Bazley's bounds for two particles on a 3-sphere, with inverse-quartic repulsion

Two spin-½ fermions on the surface of a 3-sphere in ℝ⁴ have H = −½(∇₁² + ∇₂²) + V, with V = 20/r⁴ along the chord r, for unit radius. E is the second level of symmetry ³Pᵉ, whose states are functions of r times x₁y₂ − x₂y₁.

Bounds are rounded outwards (lower ones down, upper ones up). Gaps come from the printed numbers.

Write the state as f(r) times the free state with orbital momenta 1 and 1. On f, H = 3 + K + V, and means ⟨…⟩ have the weight r⁴(4 − r²)^(3/2) on [0, 2]. Here Krᵏ = ¼k(k + 8) rᵏ − k(k + 3) rᵏ⁻², so Kr² = −10 + 5r². ⟨Krᵏ⟩ = 0 gives ⟨r⁻⁴⟩ = 1, ⟨r⁻²⟩ = 2/3, ⟨r²⟩ = 2, ⟨r⁴⟩ = 14/3, ⟨r⁶⟩ = 12 and ⟨r⁸⟩ = 33.

K has eigenfunctions f₀ = 1 and f₁ = 1 − (1/2)r², at 0 and 5, and ⟨f₁²⟩ = ⟨1 − r² + (1/4)r⁴⟩ = 1 − 2 + 7/6 = 1/6. If P projects on the first n, Schwarz's inequality gives Bazley's V ≥ P(PV⁻¹P)⁻¹P. K plus this smaller operator is an n × n matrix with all other levels untouched, so its levels are lower bounds. V⁻¹ = r⁴/20 needs
⟨f₀|r⁴|f₀⟩ = ⟨r⁴⟩ = 14/3
⟨f₀|r⁴|f₁⟩ = ⟨r⁴ − (1/2)r⁶⟩ = 14/3 − 6 = −4/3
⟨f₁|r⁴|f₁⟩ = ⟨r⁴ − r⁶ + (1/4)r⁸⟩ = 14/3 − 12 + 33/4 = 11/12.
Normalized, V⁻¹ ≈ [[0.2333, −0.1633], [−0.1633, 0.2750]], which is inverted before rounding.
For n = 2, inverting and adding K gives [[7.3333, 4.3546], [4.3546, 11.2222]], with second eigenvalue 9.27775 + √(1.94445² + 4.3546²) ≈ 14.047. Merging all its eigenvalues, 4.509 and 14.047, with the untouched 12, 21, … leaves E − 3 ≥ 12.000.

From above, ⟨1/r⁴ − (1/2)/r²⟩ = 1 − 1/3 = 2/3 and ⟨1/r⁴ − 1/r² + 1/4⟩ = 1 − 2/3 + 1/4 = 7/12 give the Ritz matrix [[20.000, 32.660], [32.660, 75.000]], with second eigenvalue 47.5 + √(27.5² + 32.660²) ≈ 90.196. Here are the bounds on E − 3, with gaps relative to V's shift of this level, about 8.20.
n | lower | upper | gap
2 | 12.000 | 90.196 | 954%
3 | 12.866 | 15.040 | 27%
4 | 13.127 | 13.292 | 2.0%
8 | 13.2003 | 13.2014 | 0.013%
16 | 13.2005160 | 13.2005171 | 1.3×10⁻⁵%
32 | 13.20051626151 | 13.20051626156 | 6.1×10⁻¹⁰%
Altogether 16.20051626151 ≤ E ≤ 16.20051626156.